Metropolis dynamics of the antiferromagnetic Ising chain in a field

Each site of an infinite chain has a spin + or −. A configuration's weight has a factor 1/3 for each pair of equal neighbours and 3/2 for each + spin. Each site flips at the rate min(1, new weight/old weight). Bound the generator's gap Δ in equilibrium.

All bounds are rounded outwards (lower ones down, upper ones up), and the certificate's g − Σa is rounded down. The percentage width comes from the printed bounds, as does the percentage after “at least”, which is rounded down.

Minus the generator is H = Σhᵢ, where hᵢ flips site i (the dot), and is a projector times the sum g of its two rates:
context | + → − | − → + | g
+·+ | 1 | 1/6 | 7/6
+·− −·+ | 2/3 | 1 | 5/3
−·− | 2/27 | 1 | 29/27

Path coupling gives Δ ≥ κ if a one-site difference between two copies always heals faster, by κ, than it spreads. It spreads to a neighbour at the difference of that neighbour's two flip rates. The worst contexts, one for each net rate:
context | healing rate | spreading rates at offsets −1,1 | net
−+·−− | 5/3 | 16/27, 0 | 29/27
++·++ | 7/6 | 1/3, 1/3 | 1/2
++·+− | 7/6 | 1/3, 16/27 | 13/54
−+·+− | 7/6 | 16/27, 16/27 | −1/54
+−·−+ | 29/27 | 5/6, 5/6 | −16/27
So it fails.

On 2 free sites (in parentheses) between fixed ones, the nonzero blocks of H are
+(++,+−,−+,−−)+: [[12,−6,−6,0], [−1,5,0,−4], [−1,0,5,−4], [0,−6,−6,12]]/6, eigenvalues 0, 5/6, 2, 17/6
+(++,+−,−+,−−)− (and 1 more with this spectrum): [[90,−36,−54,0], [−54,90,0,−36], [−9,0,13,−4], [0,−54,−54,108]]/54, characteristic polynomial x(486x³ − 2709x² + 4449x − 2044), eigenvalues 0, 0.772, 1.84, 2.97
−(++,+−,−+,−−)−: [[36,−18,−18,0], [−27,29,0,−2], [−27,0,29,−2], [0,−27,−27,54]]/27, characteristic polynomial x(27x − 29)(81x² − 357x + 386), eigenvalues 0, 29/27, (119 − √265)/54, (119 + √265)/54

On 3 free sites, the slowest blocks of H are
+(+++,++−,+−+,+−−,−++,−+−,−−+,−−−)+: [[162,−54,−54,0,−54,0,0,0], [−9,99,0,−36,0,−54,0,0], [−9,0,81,−36,0,0,−36,0], [0,−54,−54,144,0,0,0,−36], [−9,0,0,0,99,−54,−36,0], [0,−9,0,0,−9,22,0,−4], [0,0,−54,0,−54,0,144,−36], [0,0,0,−54,0,−54,−54,162]]/54, eigenvalues 0, 0.565, 4/3, 1.84, 2.30, …
−(+++,++−,+−+,+−−,−++,−+−,−−+,−−−)−: [[126,−36,−54,0,−36,0,0,0], [−54,126,0,−36,0,−36,0,0], [−9,0,17,−4,0,0,−4,0], [0,−54,−54,112,0,0,0,−4], [−54,0,0,0,126,−36,−36,0], [0,−54,0,0,−54,112,0,−4], [0,0,−54,0,−54,0,112,−4], [0,0,0,−54,0,−54,−54,162]]/54, eigenvalues 0, 0.616, 1.38, 2.05, 2.21, …

A short certificate, checked exactly, is M = {h₁,h₂} + ΣᵢΣ_P aᵢ(P) g(P) Pᵢ ≥ 0, where h = Σg(P) P, with one projector P for each context:
context | g | a₁, a₂ | g − Σa
+·+ | 7/6 | 0.45, 0.47 | 0.246
+·− | 5/3 | 0.8, 0.62 | 0.246
−·+ | 5/3 | 0.6, 0.82 | 0.246
−·− | 29/27 | 0.4, 0.43 | 0.244
The anticommutators have total weight 1 at distance 1, as in H², and farther terms commute and have products ≥ 0. So the translates of M add up to at most H² − 0.244H, and Δ ≥ 0.244.

The transfer matrix on +, − is [[3,6], [9,2]]/6. From 6x² − 5x − 8 = 0 its top eigenvalue is (5 + √217)/12, with left vector (1, 0.7628) and right (1, 1.144). Unrounded, these give P(++) = 0.162, P(+−) = 0.372, P(−+) = 0.372, P(−−) = 0.094.

Upper bounds. A test function Σₓe^(ikx)uₓ gives Δ ≤ f/S, its Dirichlet form over its variance, per site. Below, [w] is 1 where the string w occurs and 0 elsewhere. For u = spin at k = π, f sums probability × rate × |change|² over one direction of each move that contributes: +(−→+)+ 0.2962 × 1/6 × 4; +(−→+)− 0.07533 × 1 × 4; −(−→+) 0.09448 × 1 × 4. S is the Fourier sum of the covariances at all distances, and both come from unrounded values. The best few distinct bounds from each length of string, with k the best multiple of π/2 or π/3 for each u:
u | mean | covariance at distance 0, 1, … | k | S | f | Δ ≤
spin | 0.0679 | 0.995, −0.491, 0.242 | π | 2.933 | 0.8767 | 0.299
[++] | 0.162 | 0.136, 0.0230, −0.0113 | 2π/3 | 0.136 | 0.200 | 1.48
[+−] | 0.372 | 0.234, −0.138, 0.0681 | π | 0.778 | 0.370 | 0.476
[+−+] | 0.296 | 0.208, −0.0878, 0.0766 | π | 0.686 | 0.224 | 0.327
[−+−] | 0.259 | 0.192, −0.0669, 0.0766 | π | 0.628 | 0.241 | 0.384
[+−+−] | 0.206 | 0.164, −0.0425, 0.0719, −0.0425 | π | 0.5601 | 0.2727 | 0.487
Optimizing u on 2, 3, 4, 7, 9 sites (2, 4, 8, 64, 256 parameters, 0.4 s) gives Δ ≤ 0.2990, 0.2950, 0.29445, 0.29433, 0.29433 at k = π.

Lower bounds. Let εₘ be the least nonzero level of m consecutive terms with the worst fixed boundary. Terms more than 1 apart commute, so their products are ≥ 0, and ‖h‖ ≤ 5/3. Squaring the block and adding its translates, as Knabe did, then gives Δ ≥ (mεₘ − 5/3)/(m − 1). Gosset and Mozgunov's weights j(m + 1 − j) on the terms give (75/77)(ε₈ − 1/9) at m = 8. More flexibly, a semidefinite program makes Σᵢⱼhᵢhⱼ/(m − |i − j|) − γΣhᵢ/m + Y⊗1 − 1⊗Y ≥ 0 on the block, where Y acts on the excited states of m − 1 terms, within each class of strings that they connect. Over all translates Y cancels and only distant products are missing, so H² ≥ γH and Δ ≥ γ.
m | largest matrix | εₘ ≥ | that boundary | Knabe | Gosset–Mozgunov | unknowns in Y | γ | seconds
2 | 4 | 0.7722 | +…− | none | none | 4 | 0.254 | 0.01
3 | 8 | 0.5649 | +…+ | 0.0140 | 0.0901 | 24 | 0.2856 | 0.02
4 | 16 | 0.4938 | +…− | 0.102 | 0.191 | 112 | 0.2908 | 0.03
5 | 32 | 0.4291 | +…+ | 0.119 | 0.208 | 480 | 0.2929 | 0.1
6 | 64 | 0.4017 | +…+ | 0.148 | 0.231 | 1984 | 0.29385 | 2
7 | 128 | 0.3742 | +…+ | 0.158 | 0.235 | – | not run | 0.03
8 | 256 | 0.3596 | +…+ | 0.172 | 0.242 | – | not run | 0.1

What mattered at m = 6. Each version of that inequality is limited by a worst block state (uncertified), whose products at distance 0, 1, … add up to about the best γ, in units of its energy. With Y = 0 it has 7, 17, 26, 26, 17, 7% of its energy on successive terms, whereas Y forces equal shares.
version | % of its energy in the leading contexts | products by distance | γ
Y = 0 | +·−: 32, −·+: 32, +·+: 25, −·−: 11 | 1.478, −1.299, 0.010, 0.001, 0.0001, ≈0 | 0.189
no products beyond distance 1 | +·−: 29, −·+: 29, +·+: 27, −·−: 15 | 1.438, −1.160 | 0.278
full | +·−: 30, −·+: 30, +·+: 26, −·−: 13 (100% in all before rounding) | 1.458, −1.174, 0.009, 0.001, 0.0002, 0.0002 | 0.29385

So 0.29385 ≤ Δ ≤ 0.29433, a width of 0.16% of the upper bound. The level ε₈ exceeds Δ by at least 22%.